The second F° level of three bosons on a centre of charge 4, by projecting the repulsion

Three identical spinless bosons of unit mass and charge −1 move around a fixed charge Z = 4. In the continuum and in atomic units, H = Σᵢ(pᵢ²/2 − 4/rᵢ) + Σᵢ<ⱼ 1/rᵢⱼ. The sector F° has L = 3 and odd parity, with multiplets at E₁ ≤ E₂ ≤ …. Enclose E₂.

Bounds and ranges are rounded outwards (lower ends down, upper ends up), with levels without repulsion and the blocks' levels rounded down. The shares kept and each step's gap come from the printed numbers.

Without repulsion the orbitals lie at −8/n², and F° begins with 1s²4f at −16.5; 1s²5f at −16.32; 1s²6f at −16.223. So E₂ ≥ −16.32. As Z → ∞ the second level becomes 1s²5f. The hydrogenic Slater integrals of 1s²5f, in units of Z, are F⁰ = 5/8 for 1s²; F⁰ = 0.04000, G³ = 1.160×10⁻⁵ for 1s5f.

For a projector P on pair functions, Cauchy–Schwarz gives 1/r₁₂ ≥ P(P r₁₂ P)⁻¹P (Bazley). With a single function this replaces ⟨1/r₁₂⟩ by 1/⟨r₁₂⟩. At Z = 4 the three pairs of 1s²5f F° are:
pair | number | ⟨1/r₁₂⟩ | ⟨r₁₂⟩ | share kept
1s² S | 1 | F⁰ = 2.500 | 0.5469 | 73%
1s5f F° | 2 | F⁰ + G³/7 = 0.1600 | 7.885 | 79%
Summed over pairs, that keeps 2.08 of a repulsion of 2.82.

Let P cover all pairs from 1s, 4f–5f, so that a boson outside this set feels no repulsion. Lower all omitted orbitals of each l to the first of them, written for instance ≥6f (Fox). This comparison Hamiltonian splits into blocks. The inner block, with all three in the set, has 14 states, starting at −14.294 and −14.137. The others have infinitely degenerate levels. Here are the lowest few, one for each symmetry of the core, which is named by its largest component:
1s² S + ≥6f: −14.172 − 8/36 ≥ −14.395
1s + ≥2p, ≥3d: −8.000 − 8/4 − 8/9 ≥ −10.889
The first undercuts −14.137, so E₂ ≥ −14.395.

Next we add hydrogenic shells or compact orbitals r^(l+j) exp(−8r), j = 0, 1, …, whose one-boson levels are also replaced by lower bounds. Compact (1,1) means one s and one p in all. At each step E₂ lies above the lesser of the two block columns, and below full CI in the same orbitals, all verified in interval arithmetic. Gaps are relative to 2.586, the best CI energy's rise above −16.32, and times leave out the integrals and the other moves.
step | added | states | inner block's second level | lowest other block | CI | gap | seconds | other moves tried, and their gaps
1 | 1s, 4f–5f | 14 | −14.137 | S + ≥6f at −14.395 | −13.380 | 39% | 0.04 | –
2 | compact (1,1) | 30 | −13.828 | S + ≥6f at −14.086 | −13.443 | 25% | 0.01 | 6f–7f: 28%
3 | 6f–7f | 131 | −13.943 | S + ≥8f at −13.988 | −13.642 | 13% | 0.02 | compact (2,2,1): 18%
4 | compact (2,2,1) | 226 | −13.821 | S + ≥8f at −13.866 | −13.706 | 6.2% | 0.05 | 8f–9f: 12%
5 | compact (3,3,2,1) | 555 | −13.784 | S + ≥8f at −13.829 | −13.727 | 3.9% | 0.07 | 8f–9f: 4.4%
6 | 8f–9f | 1021 | −13.784 | S + ≥10f at −13.784 | −13.727 | 2.2% | 0.09 | compact (5,4,3,2): 3.2%
7 | compact (5,4,3,2) | 1896 | −13.770 | S + ≥10f at −13.770 | −13.734 | 1.4% | 0.2 | 10f: 2.2%
8 | compact (7,6,5,4,3) | 6490 | −13.759 | S + ≥10f at −13.759 | −13.734 | 0.97% | 1.1 | 10f: 1.4%
9 | 10f | 7409 | −13.759 | S + ≥11f at −13.746 | −13.734 | 0.97% | 0.7 | –
Step 3 moves the limiting block's ≥6f to ≥8f, worth 8(1/36 − 1/64) = 0.0972, and the bound, now set by S + ≥8f, gains 0.098. Step 6 moves the limiting block's ≥8f to ≥10f, worth 8(1/64 − 1/100) = 0.0450, and the bound, now set by the inner block, gains 0.045. Thus −13.759 ≤ E₂ ≤ −13.734, from step 9.

These diagnostics are uncertified, and use unrounded values. The last CI state's repulsion of 2.35 comes mainly from the pair symmetries below. The fourth column is the share that the projection misses in each step's own CI state. The last is how far the second inner level, whichever state that then is, falls if this symmetry's repulsion is dropped.
symmetry | pairs | repulsion | missed at steps 1–9 | fall
S | 1.00 | 2.19 | 27%, 6.4%, 6.4%, 2.8%, 2.0%, 2.0%, 1.5%, 1.0%, 1.0% | 2.32
F° | 2.00 | 0.160 | 16%, 16%, 0.22%, 0.23%, 0.24%, 0.15%, 0.15%, 0.15%, 0.15% | 0.239
In all 0.023 is missed, 99% of it in S pairs, against a last gap of 0.025. Traces aside, the CI state (in brackets, the inner block's) has 1.998 (1.998) s, 0.002 (0.002) p and 1.000 (1.000) f bosons, and in unscreened orbitals it includes 55% (55%) 1s²6f, 30% (29%) 1s²7f, 13% (13%) 1s²4f and 1.0% (0.96%) 1s²8f.

The F° continuum starts at the lowest S level of two bosons, which a separate calculation puts in [−13.656, −13.655]. So E₂ is bound by 0.078 to 0.104. Step 9's other eigenvalues put E₁ in [−13.804, −13.779]. With the inner block's next level in place of its second, the best step gives only E₃ ≥ −13.746, which proves no gap above E₂.

Beyond first order, Δ = E₂ + (51/50)Z² − 0.70500Z lies in [−0.259, −0.234]. Projection and CI at other charges give:
Z = 6 (1s, 4f–8f + 25 compact): E₂ in [−32.768, −32.725], Δ in [−0.278, −0.235]
Z = 10 (1s, 4f–8f + 25 compact): E₂ in [−95.271, −95.180], Δ in [−0.321, −0.230]